The 2pπ level of AlHe¹⁴⁺ at R = 0.5 bohr

An electron in ℝ³ has H = −½Δ − 13/r_A − 2/r_B in atomic units, with A and B fixed 0.5 apart. In ξ = (r_A+r_B)/0.5 and η = (r_B−r_A)/0.5, 2pπ has axial angular momentum m = 1, no node in ξ and no node in η. We enclose the 2pπ eigenvalue E.

Bounds are rounded outwards (lower ones down, upper ones up). Gaps and percentages come from the printed numbers, unless stated otherwise.

At R = 0 the level is the 2p state of charge 15, at −225/8. At large R, 2pπ becomes A's n = 2 parabolic state with n₁ = 0, n₂ = 0, at −169/8.

With E = −8p², 2r_Ar_B(H−E) splits into
X = −∂(ξ²−1)∂ + 1/(ξ²−1) + p²(ξ²−1) − 7.5ξ on ξ > 1 and Y = −∂(1−η²)∂ + 1/(1−η²) + p²(1−η²) − 5.5η on |η| < 1.
Let α be X's lowest eigenvalue, and β Y's lowest. Both grow with p, and they cancel at the p of 2pπ. So any p and λ with α ≥ λ ≥ −β prove E ≥ −8p², and the reverse inequalities prove the reverse.

For a lower bound take p = 1.77 and λ = −2.7, and put ν = 7.5/2p = 125/59 and x = 3.54(ξ−1). Expand in Laguerre functions, f = √x e^(−x/2) Σ cₖLₖ⁽¹⁾(x), whose squared norms go as the binomials C(k+1,1). X is the diagonal 7.08(k+1) − ν(ν−1) − 7.5, plus D†D with D = x d/dx + x/2 − 66/59, minus 1.77/(x+7.08). D†D is a sum of squares that link neighbouring k. The last term is −1/4 plus more squares, since f²x/(x+7.08) is the minimum of (f−d)² + xd²/7.08 over a second series d with coefficients dₖ. Dropping the squares that reach k ≥ 2 can only lower X + 2.7. It leaves a diagonal tail ≥ 13.8 and this form, exact in the proof and rounded here:
−0.3400c₀² + 13.48c₁² + (0.6186c₀ + 2c₁)² + 0.25(c₀ − d₀)² + 0.5(c₁ − d₁)² + 0.07062(d₀ − d₁)².
Gaussian elimination, here and below on the exact form, gives the pivots 0.321 (d₀), 0.0978 (c₀), 0.524 (d₁), 2.25 (c₁). Each negative one counts an eigenvalue under λ, and with no negative pivot, α ≥ −2.7.

On series Σ (2l+1)uₗPₗ⁽¹⁾(η) of associated Legendre functions, Y − 2.7 has the form Σ C(l+1,2)[(2l+1)(l²+l−8.2)uₗ² + 5.5(l+2)(uₗ−uₗ₊₁)² + 3.1329(l+2)(l+3)(uₗ−uₗ₊₂)²/(2l+3)]. Dropping the squares that reach l ≥ 5 leaves a tail ≥ 21.8 and this symmetric 4×4 band matrix:
l | diagonal | to l+1 | to l+2 | pivot
1 | 5.419 | −16.5 | −7.519 | 5.42
2 | 76.35 | −66 | −26.85 | 26.1
3 | 398.1 | −165 | – | 85.1
4 | 1254 | – | – | 453
With no negative pivot, β ≥ 2.7 and E ≥ −8(1.77)² ≥ −25.07.

For an upper bound keep every square, but set the coefficients with k ≥ 2 or l ≥ 5 to zero, which can only raise α and β. At p = 1.75, λ = −2.8 and ν = 15/7, X + 2.8 gives
−0.3990c₀² + 13.20c₁² + (0.6429c₀ + 2c₁)² + 2(−0.3571c₁)² + 0.25(c₀ − d₀)² + 0.5(c₁ − d₁)² + 0.07143(d₀ − d₁)² + 0.2143d₁²,
which is about −0.58 at (d₀, c₀, d₁, c₁) = (7, 10, 0, −1), so α < −2.8. Y − 2.8 gives Σ C(l+1,2)[(2l+1)(l²+l−8.3)uₗ² + 5.5(l+2)(uₗ−uₗ₊₁)² + 3.0625(l+2)(l+3)(uₗ−uₗ₊₂)²/(2l+3)], which is about −1063 at (u₁, u₂, u₃, u₄) = (100, 28, 6, 1). So β < 2.8 and E < −24.50.

Keeping N Laguerre and L Legendre terms, and tuning p, gives these bounds on E. The spreads are the distances between the two bounds on α, and on β, at the true p.
N | L | α spread | β spread | lower | upper | gap/(−E) | time
0 | 0 | – | – | −67.6 | none | – | 5 ms
2 | 2 | 0.001 | 4 | −43.7 | −23.5 | 82% | 7 ms
2 | 4 | 0.001 | 0.08 | −24.90 | −24.64 | 1.1% | 7 ms
2 | 6 | 0.001 | 0.0001 | −24.6582 | −24.6531 | 0.021% | 7 ms
3 | 6 | 4×10⁻⁵ | 0.0001 | −24.65474 | −24.65422 | 0.0021% | 9 ms
4 | 8 | 2×10⁻⁶ | 5×10⁻⁸ | −24.6542726 | −24.6542667 | 2.4×10⁻⁵% | 7 ms
5 | 8 | 1×10⁻⁷ | 5×10⁻⁸ | −24.65426888 | −24.65426829 | 2.4×10⁻⁶% | 9 ms
The first row, with no squares, solves 4p + 3.75/p − 14.0625/p² = 11.25. With long cuts but one whole group of squares omitted, the bound is −38.1 without 5.5(1−η) (55% too low), −35.0 without p²(1−η²) (42% too low), −25.55 without D†D (3.6% too low) and −24.83 without the differences of the dₖ (0.71% too low).

Uncertified, the eigenfunctions of X and Y for 2pπ have ⟨ξ⟩ = 1.654, ⟨ξ²⟩ = 2.939, ⟨η⟩ = 0.489 and ⟨η²⟩ = 0.351. So ⟨1/r_A⟩ = 4(1.654 + 0.489)/(2.939 − 0.351) = 3.31, ⟨1/r_B⟩ = 4(1.654 − 0.489)/(2.939 − 0.351) = 1.80. Their unrounded values give ⟨−½Δ⟩ = 22.0 and, by the virial theorem, dE/dR = 5.3.

Changing B's charge at R = 0.5, cuts that reach a gap of 0.01% before rounding give:
Z_B | p | N | L | E
0 | 1.6 | 3 | 6 | [−21.126, −21.124]
0.5 | 1.7 | 3 | 6 | [−21.995, −21.994]
1 | 1.7 | 3 | 6 | [−22.873, −22.872]
1.5 | 1.7 | 3 | 6 | [−23.760, −23.758]
2 | 1.8 | 3 | 6 | [−24.655, −24.654]
2.5 | 1.8 | 3 | 6 | [−25.560, −25.559]
3 | 1.8 | 3 | 6 | [−26.475, −26.473]
The lowest m = 1 level is concave in Z_B, with slope −⟨1/r_B⟩, so the chords beside 2 prove 1.78 ≤ ⟨1/r_B⟩ ≤ 1.82.